Ising model on the three-layer fcc(100) film: how to share the energy among clusters

The infinite three-layer fcc(100) film consists of the integer points (x, y, z) with x + y + z even and z = 0, 2 (type A) or 1 (type B), with metric R² = x² + y² + z². Each site has a spin σ = ±1, and H = Σ J σᵢσⱼ, counting each pair once, with couplings labelled by symmetry class.

class | R² | example | pairs per site
1 | 2 | (0,0,0) to (1,0,1), A–B | 8/3
1′ | 2 | (0,0,0) to (1,1,0), A–A | 4/3
1″ | 2 | (1,0,1) to (0,1,1), B–B | 2/3
2 | 4 | (0,0,0) to (2,0,0), A–A, Δz = 0 | 4/3

Bound the ground-state energy per site, E₀, for (J₁, J₁′, J₁″, J₂) = (8, 5, 1, 5), (5, 4, −1, 1) and (12, 11, −8, 9).

With spatial averages C = ⟨σᵢσⱼ⟩, the energy per site is E = (8/3)J₁C₁ + (4/3)J₁′C₁′ + (2/3)J₁″C₁″ + (4/3)J₂C₂. If a cluster's energy ε averages to E over its symmetry images, then E₀ ≥ min ε. Equal shares divide each coefficient by the number of such terms in the cluster. Optimized shares, from a linear program, move weight between terms that are congruent under the lattice's symmetries. Consistent marginals also allow differences of congruent products that are not in H, which average to zero too. Every bound is checked exactly on all states. The clusters need not be nested, and a site's letter also stands for its value.

sites | cluster | terms in C₁, C₁′, C₁″, C₂ | states up to symmetry
9 | a (0,0,0), b (2,0,0), c (1,1,0), d (0,2,0), e (2,2,0), f (1,0,1), g (0,1,1), k (2,1,1), l (1,2,1) | 12, 4, 4, 4 | 102
10 | a (0,0,0), b (2,0,0), c (1,1,0), d (0,2,0), e (2,2,0), f (1,0,1), g (0,1,1), k (2,1,1), l (1,2,1), m (1,1,2) | 16, 4, 4, 4 | 204
14 | a (0,0,0), b (2,0,0), c (1,1,0), d (0,2,0), e (2,2,0), f (1,0,1), g (0,1,1), k (2,1,1), l (1,2,1), m (0,0,2), o (2,0,2), p (1,1,2), r (0,2,2), s (2,2,2) | 24, 8, 4, 8 | 1326

For (8, 5, 1, 5), take σ = −1 only where 2x + y ≡ 0, 1 mod 4 (12-site cell). Its moments (C₁, C₁′, C₁″, C₂) are (−1/2, 0, 0, 0), so E₀ ≤ −32/3. The table gives a lowest state of each cluster under equal shares, and its lower bounds. Gaps, in brackets, are relative to the ordering energy (a uniformly random configuration’s energy minus this one’s), 32/3. Consistent marginals gain nothing over optimized shares on these clusters.

sites | lowest state | equal | optimized
9 | +−+−+−−−− | −118/9 (23%) | −34/3 (6.3%)
10 | +−+−+−−−−+ | −50/3 (56%) | −34/3 (6.3%)
14 | +−+−+−−−−+−+−+ | −118/9 (23%) | −34/3 (6.3%)

So −34/3 ≤ E₀ ≤ −32/3. On 9 sites equal shares pick +−+−+−−−−, which, averaged over the cluster's symmetries, gives ⟨cf⟩ = −1 but ⟨af⟩ = 0, although these are congruent.

For (5, 4, −1, 1), take σ = −1 on type A and σ = +1 on type B. Its moments are (−1, 1, 1, 1), so E₀ ≤ −22/3. Gaps, in brackets, are relative to the ordering energy, 22/3. Consistent marginals gain nothing over optimized shares on these clusters.

sites | lowest state | equal | optimized
9 | ++−++−−−− | −82/9 (24%) | −22/3
10 | ++−++−−−−+ | −34/3 (55%) | −22/3
14 | ++−++−−−−++−++ | −82/9 (24%) | −22/3

So E₀ = −22/3.

For (12, 11, −8, 9), take σ = −1 only at (0,0,0), (1,0,1), (0,1,1), (1,2,1), (0,3,1), (0,0,2), with periods (2,2,0), (2,−2,0) (12-site cell). Its moments are (−1/2, 0, 1, 0), so E₀ ≤ −64/3. Gaps, in brackets, are relative to the ordering energy, 64/3. Consistent marginals gain nothing over optimized shares on these clusters.

sites | lowest state | equal | optimized
9 | +−+−+−−−− | −28 (31%) | −224/9 (17%)
10 | +−+−+−−−−+ | −100/3 (56%) | −224/9 (17%)
14 | +−+−+−−−−+−+−+ | −28 (31%) | −224/9 (17%)

So −224/9 ≤ E₀ ≤ −64/3.

The linear programs for the two largest clusters took 0.07 s on 10 sites and 0.3 s on 14 sites.